Ising model on the square lattice, with J₁, J₂, J₃, W and h

The infinite square lattice consists of the integer points (x, y), with metric R² = x² + y². Each site has a spin σ = ±1, and H = Σ J σᵢσⱼ + Σ W σᵢσⱼσₖ − Σ h σᵢ, counting each pair once, with couplings labelled by symmetry class. W acts on every image of the right triangle (0,0), (1,0), (0,1) (4 per site).

class | R² | example | pairs per site
1 | 1 | (0,0) to (1,0) | 2
2 | 2 | (0,0) to (1,1) | 2
3 | 4 | (0,0) to (2,0) | 2

Bound the ground-state energy per site, E₀, for (J₁, J₂, J₃, W, h) = (5, 4, 3, 1, 10), (3, 2, 1, 1, 15), (3, 1, 1, −1, 4), (−6, 5, 3, 2, 6) and (3, 2, 1, −1, 11).

With spatial averages M = ⟨σ⟩, C = ⟨σᵢσⱼ⟩ and T = ⟨σᵢσⱼσₖ⟩, the energy per site is E = 2J₁C₁ + 2J₂C₂ + 2J₃C₃ + 4WT − hM. An inequality that holds in every state of a small cluster can be averaged over all the cluster's symmetry images. That makes it a linear constraint on these moments in any configuration, periodic or not. Below, a, b, c, … are the values on a cluster's sites, in order, and brackets give the classes of their pairs. Each step adds a constraint that the last optimum violates, and minimizes E again. The steps were picked from a wider search, with the final certificate known.

For (5, 4, 3, 1, 10), E = −10M + 10C₁ + 8C₂ + 6C₃ + 4T. Term by term, E ≥ −38 at the moments (M, C₁, C₂, C₃, T) = (1, −1, −1, −1, −1).
On the pair a (0,0), b (1,1) [in class 2], L₁ = ⟨(1−a)(1−b)⟩ = 1 − 2M + C₂ ≥ 0. It was −2 at the last optimum; now linear programming gives E ≥ −28 at (0, −1, −1, −1, −1).
On the straight row a (0,0), b (1,0), c (2,0) [ab, bc in class 1; ac in 3], ⟨(a+b+c)²⟩ = 3 + 4C₁ + 2C₃ ≥ 1, as the sum is odd, so L₂ = 1 + 2C₁ + C₃ ≥ 0. It was −2; now E ≥ −18 at (0, 0, −1, −1, −1).
On (0,0), (2,0), (1,1) [ac, bc in 2; ab in 3], (a+b+c)² ≥ 1 gives L₃ = 1 + 2C₂ + C₃ ≥ 0. It was −2; now E ≥ −16 at (0, −1, −1, 1, −1).
On (0,0), (1,0), (0,1) [ab, ac in 1; bc in 2], (a+b+c)² ≥ 1 gives L₄ = 1 + 2C₁ + C₂ ≥ 0. It was −2; now E ≥ −46/3 at (1/3, −1/3, −1/3, −1/3, −1).
On the square a (0,−1), b (−1,0), c (1,0), d (0,1) [ab, ac, bd, cd in 2; ad, bc in 3], ⟨(a+b+c+d−1)²⟩ = 5 − 8M + 8C₂ + 4C₃ ≥ 1, so L₅ = 1 − 2M + 2C₂ + C₃ ≥ 0. It was −2/3; now E ≥ −14 at (1/2, −1/2, 0, 0, −1).
On (0,0), (1,0), (0,1) [ab, ac in 1; bc in 2; abc in T], L₆ = ⟨(1−a)(1−b)(1−c)⟩ = 1 − 3M + 2C₁ + C₂ − T ≥ 0. It was −1/2; now E ≥ −40/3 at (1/3, −4/9, −1/9, −1/9, −1).
On a (−1,0), b (0,0), c (1,0), d (0,1), add these lines, whose means follow the arrows:
  −(a + c) → −2M
  ab + bc → 2C₁
  ad + cd → 2C₂
  2ac → 2C₃
  abd + bcd → 2T
Over 2⁴ states the least sum is −2, so L₇ = 1 − M + C₁ + C₂ + C₃ + T ≥ 0. It was −1; now E ≥ −8 at (0, −1/3, −1/3, −1/3, 0).
On the centred square a (0,−1), b (−1,0), c (0,0), d (1,0), e (0,1) [ac, bc, cd, ce in 1; ab, ad, be, de in 2; ae, bd in 3], ⟨(a+b+2c+d+e−1)²⟩ = 9 − 12M + 16C₁ + 8C₂ + 4C₃ ≥ 1, so L₈ = 2 − 3M + 4C₁ + 2C₂ + C₃ ≥ 0. It was −1/3; now E ≥ −38/5 at (1/5, −1/5, −3/5, 3/5, −3/5).
The certificate is E + 38/5 = (2/5)L₅ + (2/5)L₆ + (22/5)L₇ + (6/5)L₈, in which no term is negative. From above, a search of periodic cells suggests σ = −1 only where 2x − y ≡ 0, 2 mod 5 (5-site √5×√5 cell). Per cell 6 of 10, 6 of 10 and 6 of 10 pairs are antiparallel, and the moments are (1/5, −1/5, −1/5, −1/5, −1/5), so E₀ = −38/5.
Relative to the ordering energy (a uniformly random configuration’s energy minus this one’s), 38/5, the gap went 400%, 268%, 137%, 111%, 102%, 84%, 75%, 5.3%, 0, and dropping one constraint reopens it to 1.5% (L₅), 5.3% (L₆), 58% (L₇) or 5.3% (L₈). The simpler choice of σ = −1 only where x − y ≡ 0 mod 3 (3-site cell) has moments (1/3, −1/3, 1/3, −1/3, −1/3), so the certificate's nonzero term is L₅ = 2/3, and it lies (2/5)·(2/3) = 4/15 above the lower bound.

For (3, 2, 1, 1, 15), E = −15M + 6C₁ + 4C₂ + 2C₃ + 4T. With L₁ to L₈, E ≥ −15 at (1, 0, 1, 0, −1).
On (0,0), (1,0) [in class 1], L₉ = ⟨(1−a)(1−b)⟩ = 1 − 2M + C₁ ≥ 0. It was −1; now E ≥ −11 at (1, 1, 1, −1, −1).
On (0,0), (2,0) [in class 3], L₁₀ = ⟨(1−a)(1−b)⟩ = 1 − 2M + C₃ ≥ 0. It was −2; now E ≥ −53/5 at (3/5, 1/5, 1/5, 1/5, −1).
On the square a (0,0), b (1,0), c (0,1), d (1,1), add:
  a + b + c + d → 4M
  2(ab + ac + bd + cd) → 8C₁
  2(ad + bc) → 4C₂
  3(abc + abd + acd + bcd) → 12T
Over 2⁴ states the least sum is −4, so L₁₁ = 1 + M + 2C₁ + C₂ + 3T ≥ 0. It was −4/5; now E ≥ −67/7 at (5/7, 3/7, 3/7, 3/7, −1).
On (0,0), (1,0), (0,1) [bc in class 2; abc in T], ⟨(1−a)(1−b)(1+c) + (1−a)(1+b)(1−c)⟩ = 2 − 2M − 2C₂ + 2T, so L₁₂ = 1 − M − C₂ + T ≥ 0. It was −8/7; now E ≥ −19/2 at (1/2, 0, 0, 0, −1/2).
On the sites of L₈, ⟨(a+b+c+d+e−2)²⟩ = 9 − 20M + 8C₁ + 8C₂ + 4C₃ ≥ 1, so L₁₃ = 2 − 5M + 2C₁ + 2C₂ + C₃ ≥ 0. It was −1/2; now E ≥ −17/2 at (1/2, 0, 0, 1/2, −1/2).
The certificate is E + 17/2 = (5/4)L₁ + (5/8)L₉ + (11/16)L₁₁ + (31/16)L₁₂ + 2L₁₃. Take σ = −1 only where 2x + y ≡ 0 mod 4 (4-site cell). Per cell 4 of 8, 4 of 8 and 2 of 8 pairs are antiparallel, which matches the optimum, so E₀ = −17/2.
Relative to the ordering energy, 17/2, the gap went 76%, 29%, 25%, 13%, 12%, 0, and dropping one constraint reopens it to 8.0% (L₁), 22% (L₁₁), 13% (L₁₂) or 12% (L₁₃). Dropping just L₉ costs nothing. For general couplings the multipliers are (4J₂ + 4W + h − 4J₁ − 10J₃)/4 on L₁, (12J₁ − 4J₂ − 26J₃ − 12W + h)/8 on L₉, (4J₁ + 4J₂ − 6J₃ + 12W − h)/16 on L₁₁, (18J₃ + 28W + 3h − 12J₁ − 12J₂)/16 on L₁₂ and 2J₃ on L₁₃. Varying h alone, the proof holds for 10 ≤ h ≤ 26. Below 10 the structure is beaten by σ = −1 only where x − y ≡ 0 mod 3 (3-site cell), with moments (1/3, −1/3, 1/3, −1/3, −1/3). Above 26 it is beaten by σ = −1 only where 2x − y ≡ 0 mod 5 (5-site √5×√5 cell), with moments (3/5, 1/5, 1/5, 1/5, −1/5).

For (3, 1, 1, −1, 4), E = −4M + 6C₁ + 2C₂ + 2C₃ − 4T. With L₁ to L₁₃, E ≥ −6 at (0, 0, 0, −1, 1).
On the sites of L₁₁, add:
  −(a + b + c + d) → −4M
  2(ab + ac + bd + cd) → 8C₁
  2(ad + bc) → 4C₂
  −3(abc + abd + acd + bcd) → −12T
Over 2⁴ states the least sum is −4, so L₁₄ = 1 − M + 2C₁ + C₂ − 3T ≥ 0. It was −2; now E ≥ −11/3 at (1/6, −1/6, 0, −2/3, 1/6).
On the sites of L₇, add:
  −(a + c) → −2M
  ab + bc → 2C₁
  −(ad + cd) → −2C₂
  2ac → 2C₃
  −(abd + bcd) → −2T
Over 2⁴ states the least sum is −2, so L₁₅ = 1 − M + C₁ − C₂ + C₃ − T ≥ 0. It was −1/6; now E ≥ −18/5 at (2/15, −1/5, −1/15, −3/5, 2/15).
On the centred square a (0,−1), b (−1,0), c (0,0), d (1,0), e (0,1), add:
  2(ac + bc + cd + ce) → 8C₁
  ab + ad + be + de → 4C₂
  2(ae + bd) → 4C₃
  −(abc + acd + bce + cde) → −4T
Over 2⁵ states the least sum is −4, so L₁₆ = 1 + 2C₁ + C₂ + C₃ − T ≥ 0. It was −1/5; now E ≥ −10/3 at (5/27, −1/9, −1/27, −5/9, 5/27).
The certificate is E + 10/3 = L₆ + (1/3)L₁₄ + (2/3)L₁₅ + (4/3)L₁₆. Take σ = −1 only at (0,0), (2,0), (1,1), (1,2), with periods (3,0), (0,3) (9-site 3×3 cell). Per cell 12 of 18, 8 of 18 and 12 of 18 pairs are antiparallel, and the moments are (1/9, −1/3, 1/9, −1/3, 1/9), so E₀ = −10/3.
Relative to the ordering energy, 10/3, the gap went 80%, 10%, 8.0%, 0, and dropping one constraint reopens it to 6.7% (L₆), 27% (L₁₄), 8.0% (L₁₅) or 8.0% (L₁₆). The simpler choice of σ = −1 only where 2x + y ≡ 0, 1 mod 4 (4-site cell) has moments (0, −1/2, 0, 0, 0), so the certificate's nonzero term is L₁₅ = 1/2, and it lies (2/3)·(1/2) = 1/3 above the lower bound.

For (−6, 5, 3, 2, 6), E = −6M − 12C₁ + 10C₂ + 6C₃ + 8T. With L₁ to L₁₆, E ≥ −26 at (0, 1, 0, −1, −1).
On the sites of L₆, L₁₇ = ⟨(1+a)(1−b)(1−c)⟩ = 1 − M − 2C₁ + C₂ + T ≥ 0. It was −2; now E ≥ −13 at (−1/6, 1/3, 0, −1, −1/2).
On the sites of L₈, ⟨(a+b−c+d+e)²⟩ = 5 − 8C₁ + 8C₂ + 4C₃ ≥ 1, so L₁₈ = 1 − 2C₁ + 2C₂ + C₃ ≥ 0. It was −2/3; now E ≥ −12 at (0, 1/3, 1/3, −1, −2/3).
On the sites of L₁₆, add:
  −(a + b + d + e) → −4M
  −(ac + bc + cd + ce) → −4C₁
  2(ae + bd) → 4C₃
  2(abc + acd + bce + cde) → 8T
Over 2⁵ states the least sum is −4, so L₁₉ = 1 − M − C₁ + C₃ + 2T ≥ 0. It was −5/3; now E ≥ −26/3 at (1/9, 1/9, −1/3, −1/9, −1/3).
The certificate is E + 26/3 = (5/6)L₅ + (1/3)L₁₁ + (7/3)L₁₇ + (17/6)L₁₈ + (7/3)L₁₉. Take σ = −1 only where 3x − y ≡ 0, 1, 3, 4 mod 9 (9-site cell). Per cell 8 of 18, 12 of 18 and 10 of 18 pairs are antiparallel, which matches the optimum, so E₀ = −26/3.
Relative to the ordering energy, 26/3, the gap went 200%, 50%, 38%, 0, and dropping one constraint reopens it to 3.3% (L₅), 3.8% (L₁₁), 32% (L₁₇), 38% (L₁₈) or 38% (L₁₉). For general couplings the multipliers are (14J₁ + 12J₂ + 4J₃ − 12W + 11h)/36 on L₅, (2J₁ + 3J₂ − 2J₃ + 6W − h)/9 on L₁₁, (3J₂ + 6W + 2h − 4J₁ − 14J₃)/9 on L₁₇, (12J₂ + 28J₃ − 10J₁ − 12W − 13h)/36 on L₁₈ and (20J₃ + 12W + h − 2J₁ − 12J₂)/18 on L₁₉. Varying h alone, the proof holds for 36/11 ≤ h ≤ 9.

For (3, 2, 1, −1, 11), E = −11M + 6C₁ + 4C₂ + 2C₃ − 4T. With L₁ to L₁₉, E ≥ −19/4 at (1/4, 0, 0, −1/2, 1/4).
On the sites of L₁₆, add:
  −2(a + b + d + e) → −8M
  ab + ad + be + de → 4C₂
  2(ae + bd) → 4C₃
  −(abc + acd + bce + cde) → −4T
Over 2⁵ states the least sum is −4, so L₂₀ = 1 − 2M + C₂ + C₃ − T ≥ 0. It was −1/4; now E ≥ −23/5 at (1/5, −1/5, 0, −3/5, 0).
On a (0,0), b (1,0), c (2,0), d (−1,1), e (0,1), f (1,1), g (2,1), k (0,2), l (1,2), m (2,2), add:
  −2(b + d + e + g + l) − 4(a + c + k + m) − 6f → −32M
  2(bf + ef + fg + fl) + ab + ae + bc + cg + ek + gm + kl + lm → 16C₁
  2(ad + af + dk + fk) + be + bg + el + gl → 12C₂
  2(ac + ak + cm + df + km) → 10C₃
  −(abf + aef + bcf + bef + bfg + cfg + efk + efl + fgl + fgm + fkl + flm) → −12T
Over 2¹⁰ states the least sum is −14, so L₂₁ = 7 − 16M + 8C₁ + 6C₂ + 5C₃ − 6T ≥ 0. It was −4/5; now E ≥ −13/3 at (1/3, 0, 0, −1/3, 0).
The certificate is E + 13/3 = (5/3)L₆ + (1/3)L₂₀ + (1/3)L₂₁. Take σ = −1 only where 2x − y ≡ 0, 1 mod 6 (6-site cell). Per cell 6 of 12, 6 of 12 and 8 of 12 pairs are antiparallel, which matches the optimum, so E₀ = −13/3.
Relative to the ordering energy, 13/3, the gap went 9.6%, 6.2%, 0, and dropping one constraint reopens it to 22% (L₆), 3.8% (L₂₀) or 6.2% (L₂₁). For general couplings the multipliers are J₂ + 2W on L₅, (2h − 3J₁ − 8J₃)/3 on L₆, (4W + h − J₁ − 2J₂)/2 on L₁₀, (h − 6J₁ − 4J₃ − 12W)/3 on L₂₀ and (3J₁ + 4J₃ − h)/6 on L₂₁. Varying h alone, the proof holds for 11 ≤ h ≤ 13. Above 13 the structure is beaten by σ = +1 everywhere, with moments (1, 1, 1, 1, 1).

The searches whose results were kept took 0.7 s.